Bottom of the lowest band, from local energies, in a rectangular lattice with plane group p2mm

A particle in the infinite continuum has H = −∇² + V, where

V = 2.5 C₁ + 5 C₂ + 3 C₃
C₁ = cos y
C₂ = cos x cos y
C₃ = cos 2x

The coordinates are the phases bᵢ·r of the cell's reciprocal basis, so ∇² = ∂x² + 2∂y², with energies in units of ħ²b₁²/2m. Reciprocal vectors G = (h, j) have integer entries, and |G|² = h² + 2j². Bound the least energy E₀, which is measured from V's mean.

Bounds are rounded outwards (lower ones down, upper ones up). Percentages come from the printed numbers.

Term by term V ≥ −(2.5×1 + 5×1 + 3×1) = −10.5, and subdividing the cell proves V ≥ v = −6.55. To improve on E₀ ≥ −6.55, write H = (∇ + ∇S)†·(∇ + ∇S) + ε, with S real and periodic. Here ε = V + ∇²S − |∇S|² is the local energy of exp(−S). The first term is nonnegative and annihilates exp(−S), so min ε ≤ E₀ ≤ max ε (Barta).

Build S from C₁, C₂ and C₃. Each symmetrized wave C below has −∇²C = tC, so its coefficient in ∇Cᵢ·∇Cⱼ is that in CᵢCⱼ times (tᵢ + tⱼ − t)/2.

wave | t | size at most
C₁ | 2 | 1
C₂ | 3 | 1
C₃ | 4 | 1
C₄ = cos x | 1 | 1
C₅ = cos 2x cos y | 6 | 1
C₆ = cos 2y | 8 | 1
C₇ = cos x cos 2y | 9 | 1
C₈ = cos 3x cos y | 11 | 1
C₉ = cos 2x cos 2y | 12 | 1
C₁₀ = cos 4x | 16 | 1

C₁² = 1/2 + (1/2) C₆, so |∇C₁|² = 1 − C₆
C₁C₂ = (1/2) C₄ + (1/2) C₇, so ∇C₁·∇C₂ = C₄ − C₇
C₁C₃ = C₅, so ∇C₁·∇C₃ = 0
C₂² = 1/4 + (1/4) C₃ + (1/4) C₆ + (1/4) C₉, so |∇C₂|² = 3/4 + (1/4) C₃ − (1/4) C₆ − (3/4) C₉
C₂C₃ = (1/2) C₂ + (1/2) C₈, so ∇C₂·∇C₃ = C₂ − C₈
C₃² = 1/2 + (1/2) C₁₀, so |∇C₃|² = 2 − 2 C₁₀

For S = s₁C₁ + s₂C₂ + s₃C₃, ε has mean −s₁² − 0.75 s₂² − 2 s₃², and its terms include C₁ times 2.5 − 2 s₁, C₂ times 5 − 3 s₂ − 2 s₂s₃ and C₃ times 3 − 4 s₃ − 0.25 s₂².

The coefficients 1.25, 5/3 and 0.75 would make ∇²S cancel V. Tuned for a term-by-term estimate, S = C₂ + 0.5 C₃ gives
ε = −1.25 + 2.5 C₁ + C₂ + 0.75 C₃ + 0.25 C₆ + C₈ + 0.75 C₉ + 0.5 C₁₀.
The waves add up to at most 6.750 in size, so E₀ ≥ −8.00, which is no better than v.

Tuned for the true minimum, S = 0.48 C₁ + 0.8 C₂ + 0.39 C₃ gives
ε = −1.0146 + 1.54 C₁ + 1.976 C₂ + 1.28 C₃ − 0.768 C₄ + 0.3904 C₆ + 0.768 C₇ + 0.624 C₈ + 0.48 C₉ + 0.3042 C₁₀.
At (π/2, π), ε ≈ −3.62, and subdivision proves −3.63 ≤ ε ≤ 5.6 everywhere.

Since min ε is concave in S, it can be maximized numerically, and then proved by subdivision. The listed waves join S in order of their terms' sizes in the last ε above. The shortfall is measured from the upper end of −2.98592 ≤ E₀ ≤ −2.98591, which Ritz's method and a Schur complement give in 499 fully symmetric functions (the ground state is positive, so it has that symmetry).

waves in S | rounded coefficients of C₁, C₂, C₃ | E₀ ≥ | relative shortfall | time
C₁, C₂ and C₃ | 0.47, 0.80, 0.39 | −3.63 | 22% | 27 ms
+ C₄, C₇ | 0.76, 0.75, 0.44 | −3.26 | 9.2% | 52 ms
+ C₆, C₈, C₉ | 0.96, 0.52, 0.43 | −3.20 | 7.2% | 72 ms
+ C₅, C₁₀ | 0.92, 0.61, 0.49 | −3.10 | 3.8% | 0.1 s
+ 10 more from the previous row's ε | 1.0, 0.68, 0.57 | −3.011 | 0.84% | 0.4 s
+ 20 more from the previous row's ε | 1.1, 0.75, 0.61 | −2.9909 | 0.17% | 4.8 s

The dual of the first row minimizes the energy over densities subject only to the uncertainty relation ⟨−∇²⟩ ≥ ⟨C₁⟩²/⟨1 − C₆⟩ and those for other mixtures of C₁, C₂ and C₃. These means are uncertified:

mean of | relaxed density | ground state
C₁ | −0.78 | −0.75
C₂ | −0.38 | −0.39
C₃ | −0.27 | −0.17
−∇² | 1.0 | 1.4

Second-order perturbation theory gives −2.5²×(1/2)/2 − 5²×(1/4)/3 − 3²×(1/2)/4 ≈ −4.771, which is provably too low, by about 60% of |E₀|.